Boundary terms in a cluster bound for the spinless t–V model on the chain of linked triangles at n = 4/9

Spinless fermions move on an infinite one-dimensional lattice with sites A, B and C in each cell. Each cell's bonds, with the far end's cell offset in brackets, are of three types:
  α (in triangles): A–B, B–C
  β (in triangles): A–C
  γ (links): C–A(1)
Coordination numbers are 3 for A and C, and 2 for B.

  H = Σ_bonds [−t T_ij + V n_i n_j],

with T_ij = c†_i c_j + h.c. and n_i = c†_i c_i. Here t = 1 and V = 1. There are n = 4/9 fermions per site, or 4/3 per cell, and e is the ground-state energy per site.

Take the cluster A0 B0 C0 A1 B1 C1 A2, with sites numbered 1 to 7 in that order. Sites are named by position, so B1 is site B of cell 1. Which equalities between the means of equivalent operators raise its lower bound on e most, once the weights of H's own terms are optimized?

Bounds are rounded outwards (lower ones down, upper ones up). Gaps and percentages come from the printed numbers.

Averaging a ground state over the lattice's symmetries keeps its energy and gives equivalent terms equal means. The equivalent sites are A ~ C. So if a cluster operator h has the same total coefficient, for each type of term, as one cell of H − μ Σ n_i, then 3e − (4/3)μ = ⟨h⟩, which is at least the lowest level λ of h over all sectors of particle number. Each bound has its own best μ, and a cluster's means refer to a mixture of the lowest states of h with the right density. The cluster has the bonds α 12 23 45 56, β 13 46, γ 34 67. Equal weights give
  h = −0.5(T_12 + T_13 + T_23 + T_34 + T_45 + T_46 + T_56 + T_67) + 0.5(n_1 n_2 + n_1 n_3 + n_2 n_3 + n_3 n_4 + n_4 n_5 + n_4 n_6 + n_5 n_6 + n_6 n_7) − μ[0.4(n_1 + n_3 + n_4 + n_6 + n_7) + 0.5(n_2 + n_5)],
and e ≥ −0.66184 at μ ≈ 1.79. The largest sector has 35 states. Some of the means that should agree are (uncertified)
  T_12 0.737, T_23 0.588, T_45 0.764, T_56 0.465;
  n_1 n_2 0.002, n_2 n_3 0.047, n_4 n_5 0.047, n_5 n_6 0.100;
  T_13 0.543, T_46 0.378;
  n_1 n_3 0.026, n_4 n_6 0.073;
  T_34 0.312, T_67 0.682;
  n_3 n_4 0.077, n_6 n_7 0.129;
  n_1 0.321, n_3 0.314, n_4 0.372, n_6 0.296, n_7 0.831;
  n_2 0.430, n_5 0.529.
The optimized weights, at μ = 1.65, round to
  h = −0.26 T_12 − 0.72 T_23 − 0.74 T_45 − 0.28 T_56 − 0.49 T_13 − 0.51 T_46 − 0.96 T_34 − 0.04 T_67 + 0.46 n_1 n_2 + 0.46 n_2 n_3 + 0.51 n_4 n_5 + 0.57 n_5 n_6 + 0.46 n_1 n_3 + 0.54 n_4 n_6 + 0.99 n_3 n_4 + 0.01 n_6 n_7 − 0.65 n_1 − 0.92 n_3 − 0.99 n_4 − 0.73 n_6 − 0.01 n_7 − 0.79 n_2 − 0.86 n_5.
With 0, 1, 2, … fermions the lowest levels are about 0.00, −2.47, −3.821, −3.863, −3.863, −3.77, −3.27, −0.95. The proved minimum gives e ≥ [−3.86309 + 1.65 × 4/3]/3 ≥ −0.55437. A separate certificate, not shown, has less rounded coefficients, and its own minimum over all particle numbers gives −0.55431.

Upper bounds come from trial states. Uncorrelated sites, filled at random, have energy 64/243. A Hartree–Fock state with about equal densities on equivalent sites gives e ≤ −0.52641. Matrix-product states of bond dimension 16 and 40 give e ≤ −0.53276 and −0.53285. A gap is the distance from a lower bound to −0.53285, relative to the energy 64/243 + 0.53285 ≈ 0.79622 gained over the uncorrelated sites.

If operators F and G are equivalent in the lattice, a multiple of F − G may be added to h, and the best one forces ⟨F⟩ = ⟨G⟩. For the five types of operator whose means disagree most, among simple ones on up to three orbitals, imposing just the most violated relation gives
  T_36 − T_47, with mean 0.086: e ≥ −0.55229;
  n_4 T_36 − n_6 T_47, with mean 0.051: e ≥ −0.55245;
  n_7 T_36 − n_3 T_47, with mean 0.049: e ≥ −0.55263;
  n_7 T_46 − n_3 T_46, with mean 0.038: e ≥ −0.55278;
  T_24 − T_57, with mean 0.033: e ≥ −0.55379.
Each step below makes such trials and keeps the best, reoptimizing all coefficients. An arrow is a translation, and ~ another symmetry.
step | F | G | their sites | ⟨F⟩, ⟨G⟩ before | both after | lower bound | its rise as a share of the starting gap
1 | T_36 | T_47 | C0 C1 ~ A1 A2 | −0.193, −0.279 | −0.226 | −0.55229 | 9.4%
2 | T_24 | T_57 | B0 A1 → B1 A2 | 0.071, 0.017 | 0.072 | −0.54977 | 12%
3 | n_4 T_12 | n_7 T_45 | A1 A0 B0 → A2 A1 B1 | 0.333, 0.315 | 0.330 | −0.54950 | 1.3%
4 | T_14 | T_47 | A0 A1 → A1 A2 | −0.240, −0.253 | −0.256 | −0.54929 | 1.0%
5 | n_6 T_23 | n_1 T_45 | C1 B0 C0 ~ A0 A1 B1 | 0.282, 0.271 | 0.277 | −0.54923 | 0.3%
6 | n_3 T_67 | n_7 T_34 | C0 C1 A2 ~ A2 C0 A1 | 0.246, 0.238 | 0.243 | −0.54915 | 0.4%
7 | n_5 T_14 | n_2 T_36 | B1 A0 A1 ~ B0 C0 C1 | −0.047, −0.053 | −0.051 | −0.54911 | 0.2%
8 | n_4 T_15 | n_3 T_26 | A1 A0 B1 ~ C0 B0 C1 | 0.020, 0.014 | 0.017 | −0.54908 | 0.1%
9 | n_3 T_16 | n_4 T_16 | C0 A0 C1 ~ A1 A0 C1 | 0.119, 0.115 | 0.116 | −0.54905 | 0.1%

Optimizing the weights of H's terms imposes 15 relations and gives −0.55431. Whole families add to that:
family | more relations | lower bound | share of that gap closed
+ n_k T_ij | 44 | −0.54892 | 25%
+ T_ij | 5 | −0.54968 | 22%
+ n_k n_i n_j | 14 | −0.55227 | 10%
+ n_i n_j | 5 | −0.55339 | 4.3%
+ the families on up to two orbitals together | 10 | −0.54931 | 23%
+ the families on up to three orbitals together | 68 | −0.54877 | 26%
The single families' largest mismatches at the optimized weights are n_4 T_36 −0.157 against n_6 T_47 −0.208; T_36 −0.193 against T_47 −0.279; n_3 n_4 n_6 0.033 against n_4 n_6 n_7 0.022; n_3 n_6 0.216 against n_4 n_7 0.204.
The last row took 0.8 s from a warm start, and the nine chosen relations reach 95% of its gain over their starting point.

The gap 0.01592 of the best bound splits among the terms of H by the difference of their uncertified means:
term | coefficient per site | mean in the bound | in the best trial state | part of the gap
T_ij on α bonds | −2/3 | 0.64198 | 0.62160 | 0.0136
n_i n_j on α bonds | 2/3 | 0.06883 | 0.08318 | 0.0096
T_ij on β bonds | −1/3 | 0.23311 | 0.27578 | −0.0142
n_i n_j on β bonds | 1/3 | 0.21731 | 0.19177 | −0.0085
T_ij on γ bonds | −1/3 | 0.60451 | 0.55398 | 0.0168
n_i n_j on γ bonds | 1/3 | 0.12031 | 0.11626 | −0.0014

Result: −0.54877 ≤ e ≤ −0.53285, a gap of 2.0%. The lower bound comes from adding the families on up to three orbitals together, by a separate certificate that is not shown.